Building a superpotential for the cut-off Coulomb potential, one function at a time

In the continuum in three dimensions, H = −½∇² + V(r) in atomic units, with V(r) = −1/(r + 0.5). Bound the lowest level E with ℓ = 3 and with ℓ = 6 by factorizing H. Errors are relative to the binding energy.

Bounds are rounded outwards (lower ones down, upper ones up). Errors come from the printed numbers, unless stated otherwise.

For ℓ = 3 and any φ(r), let A = d/dr − 4/r + φ. On reduced radial functions H = ½A†A + L, where L = V + ½(φ′ + 8φ/r − φ²), so E ≥ inf L (Barta), as A†A ≥ 0. If the solution of Au = 0 has a finite norm and energy, it gives the upper bound ⟨L⟩. Maximizing inf L is a convex problem. Of 27 candidate terms, each step adds the one that does best and can be rounded and proved in interval arithmetic, with near ties going to the shorter formula. A few of the others, picked by rank, are compared with it, using unrounded and uncertified optima. The tables give each step's bounds, L at a few radii, and the time to round and prove the lower bound. Errors are measured from the middle of the node count's interval.

1. Alone, a constant leaves an error of 0.78%. Using 1/(50 + r) instead would make it 9.1 times as large, and using e^(−0.02r) instead would make it 12 times as large. With φ = 0.236, L = 0.944/r − 0.027848 − 1/(0.5 + r) ≥ −0.02947, tightest at r ≈ 17. Here u = r⁴ exp(−0.236r).
2. Adding r/√(100 + r²) removes 93% of the error. That gain would be 97% as large with e^(−0.1r), 82% with 1/(5 + r) and under 1% with 1/r. With φ = 0.207 + 0.0315r/√(100 + r²), L = 0.828/r − 0.0214245 − 1/(0.5 + r) + 0.14175/√(100 + r²) − 0.0065205r/√(100 + r²) − 0.000496125r²/(100 + r²) − 0.01575r²/(100 + r²)^(3/2) ≥ −0.02926, tightest at r ≈ 8.9 and 19. Here u = r⁴ exp(−0.207r − 0.0315√(100 + r²)).
3. Adding r/(400 + r²) removes 66% of the error. That gain would be 99.7% as large with r e^(−0.0025r²), 76% with 1/(5 + r) and under 1% with 1/r. With φ = 0.207 + 0.03476r/√(100 + r²) − 0.1108r/(400 + r²), φ′ = 3.476/(100 + r²)^(3/2) + 0.1108(20 + r)(r − 20)/(400 + r²)² and L ≥ −0.0292489, tightest at r ≈ 9.9 and 19.

A validated node count gives −0.0292431053 < E < −0.0292431051.
step | lower | error | upper | error | L(7) | L(13) | L(18) | L(26) | L(40) | time
1 | −0.02947 | 0.78% | −0.0292376 | 0.019% | −0.02632 | −0.02931 | −0.02946 | −0.02928 | −0.02894 | 10 ms
2 | −0.02926 | 0.058% | −0.029243049 | 0.00019% | −0.029186 | −0.029247 | −0.029258 | −0.029236 | −0.029130 | 50 ms
3 | −0.0292489 | 0.020% | −0.029243072 | 0.00011% | −0.0291439 | −0.0292455 | −0.0292486 | −0.0292458 | −0.0292419 | 90 ms

Refitting without one term multiplies the final unrounded error by over 50000 (a constant), 20 (r/√(100 + r²)) and 2.7 (r/(400 + r²)). At step 3 the dual optimum (uncertified), the lowest-energy distribution that these terms can't rule out, puts probabilities 0.1760, 0.8035 and 0.0205 at r ≈ 9.68, 20.0 and 96.0. Its ⟨r⟩ ≈ 19.7 and ⟨V⟩ ≈ −0.0567 compare with the true 19.1 and −0.0567.

For ℓ = 6, L = V + ½(φ′ + 14φ/r − φ²).

1. Alone, a constant leaves an error of 0.16%. Using 1/(200 + r) instead would make it 20 times as large, and using e^(−0.005r) instead would make it 25 times as large. With φ = 0.14, L = 0.98/r − 0.0098 − 1/(0.5 + r) ≥ −0.010003, tightest at r ≈ 49. Here u = r⁷ exp(−0.14r).
2. Adding r/(100 + r²) removes 92% of the error. That gain would be 97% as large with r/√(2500 + r²). With φ = 0.141339 − 0.077r/(100 + r²), L = 0.989373/r − 0.0099883564605 − 1/(0.5 + r) − 0.5775/(100 + r²) + 0.010883103r/(100 + r²) + 0.0740355r²/(100 + r²)² ≥ −0.0099885, tightest at r ≈ 46 and ∞. Here u = r⁷ (100 + r²)^(0.0385) exp(−0.141339r).
3. Adding r/√(100 + r²) removes 92% of the error. That gain would be 97% as large with e^(−0.1r). With φ = 0.1334 − 0.0663r/(100 + r²) + 0.0078646r/√(100 + r²), L = 0.9338/r − 0.00889778 − 1/(0.5 + r) + 0.0589845/√(100 + r²) − 0.00104913764r/√(100 + r²) − 0.49725/(100 + r²) + 0.00884442r/(100 + r²) − 0.00003092596658r²/(100 + r²) − 0.00341087702r²/(100 + r²)^(3/2) + 0.064102155r²/(100 + r²)² ≥ −0.0099873, tightest at r ≈ 34 and 60.

A validated node count gives −0.00998719377 < E < −0.00998719376.
step | lower | error | upper | error | L(20) | L(40) | L(52) | L(68) | L(100) | time
1 | −0.010003 | 0.16% | −0.009987096 | 0.00098% | −0.009580 | −0.009991 | −0.010001 | −0.009987 | −0.009950 | 7 ms
2 | −0.0099885 | 0.013% | −0.0099871916 | 0.000022% | −0.0099014 | −0.0099880 | −0.0099882 | −0.0099875 | −0.0099870 | 40 ms
3 | −0.0099873 | 0.0011% | −0.009987193717 | 4.8×10⁻⁷% | −0.0099737 | −0.00998724 | −0.00998727 | −0.00998727 | −0.00998665 | 80 ms

At step 3 the dual optimum (uncertified), the lowest-energy distribution that these terms can't rule out, puts probabilities 0.25 and 0.75 at r ≈ 34.0 and 59.5. Its ⟨r⟩ ≈ 53.1 and ⟨V⟩ ≈ −0.0197 compare with the true 53.6 and −0.0198.

These factorizations alone put the excitation energy between 0.0192557 and 0.0192618.